Temple and Schur bounds for V₅ as a bow tie

Site 1 is V³⁺ (s = 1); sites 2, 3, 4, 5 are V⁴⁺ (s = 1/2). H = Σ J Sᵢ·Sⱼ over 6 bonds (model values, cm⁻¹):
J = 25 on 1–2
J = 20 on 1–3, 1–4, 1–5, 2–3, 4–5
Bound E(S), the lowest energy of total spin S, and find the ground state's spin.

Bounds are rounded outwards (lower ones down, upper ones up), and the squared elements w and the terms of Schur's sum are rounded up. Errors and differences come from the printed numbers.

With S(…) summing spins, H is H₀ = 20 S₂·S₃ + 20 S₄·S₅ + 20 S₁·S(2,3,4,5) plus V = 5 S₁·S₂. If S(2,3), S(4,5) and S(2,3,4,5) have spins a, b and c, H₀ has Kambe's levels ε = 10 a(a+1) + 10 b(b+1) − 10 c(c+1) + 10 S(S+1) − 50. Also 5 S₁·S₂ ≥ −5×(1/2)×(1 + 1) = −5.

By Weyl, a sector's nth level is at least its nth ε − 5; ρ is this bound for n = 2. Its first Kambe state has ⟨H⟩ = η ≥ E, where each bond of V adds J × projection factors × the dot product of the groups it joins. V's squared elements w to other states follow from 6j symbols, and only nonzero ones are listed. Temple gives E ≥ η − Σw/(ρ − η) if η < ρ. The Schur complement gives E ≥ L if L < ρ and Σ w/(ε − 5 − L) ≤ η − L.

S = 1, 6 multiplets: (a, b, c) = (1, 1, 2) at ε = −50, (0, 0, 0) at −30, (0, 1, 1) at −30, (1, 0, 1) at −30, …
  η = −50 + 5×(1/4)×(−3) = −53.75, and ρ = −35.
  To (0, 1, 1) at −30: w = 5²×5/24 < 5.209
  To (1, 1, 1) at −10: w = 5²×5/48 < 2.605
  Temple: E ≥ −53.75 − 7.814/18.75 ≥ −54.167.
  Schur: L = −54.09 works, as 5.209/19.09 + 2.605/39.09 ≤ 0.2729 + 0.0667 = 0.3396 ≤ 0.34.

S = 0, 3 multiplets: (a, b, c) = (0, 1, 1) at ε = −50, (1, 0, 1) at −50, (1, 1, 1) at −30.
  η = −50 + 0 = −50. The lowest ε is degenerate, so Weyl's E ≥ −55 stands.

Diagonalization certifies −54.01603 ≤ E(1) ≤ −54.01602. Errors from that upper end, relative to η − E ≈ −53.75 + 54.01602 = 0.26602, with Schur and Ritz keeping the lowest Kambe states exactly:
  Weyl: ≥ −55 (370%)
  Temple: ≥ −54.167 (57%)
  1 state: ≥ −54.09 (28%), ≤ −53.75 (100%)
  4 states: ≥ −54.0212 (1.9%), ≤ −53.967 (18%)
  5 states: ≥ −54.01604 (<0.01%), ≤ −54.01589 (0.049%)
Second-order perturbation theory, −53.75 − 5.209/20 − 2.605/40 ≈ −54.076, is too low by 23% of η − E.

For other spins Weyl gives E(2) ≥ −15 from (1, 1, 2), E(3) ≥ 45 from (1, 1, 2). That leaves S = 0 and 1 open. With every sector diagonalized, E(0) ≤ −54.9999 and any other spin has E ≥ −54.01603, so 0 is lowest, by at least 0.98387 cm⁻¹.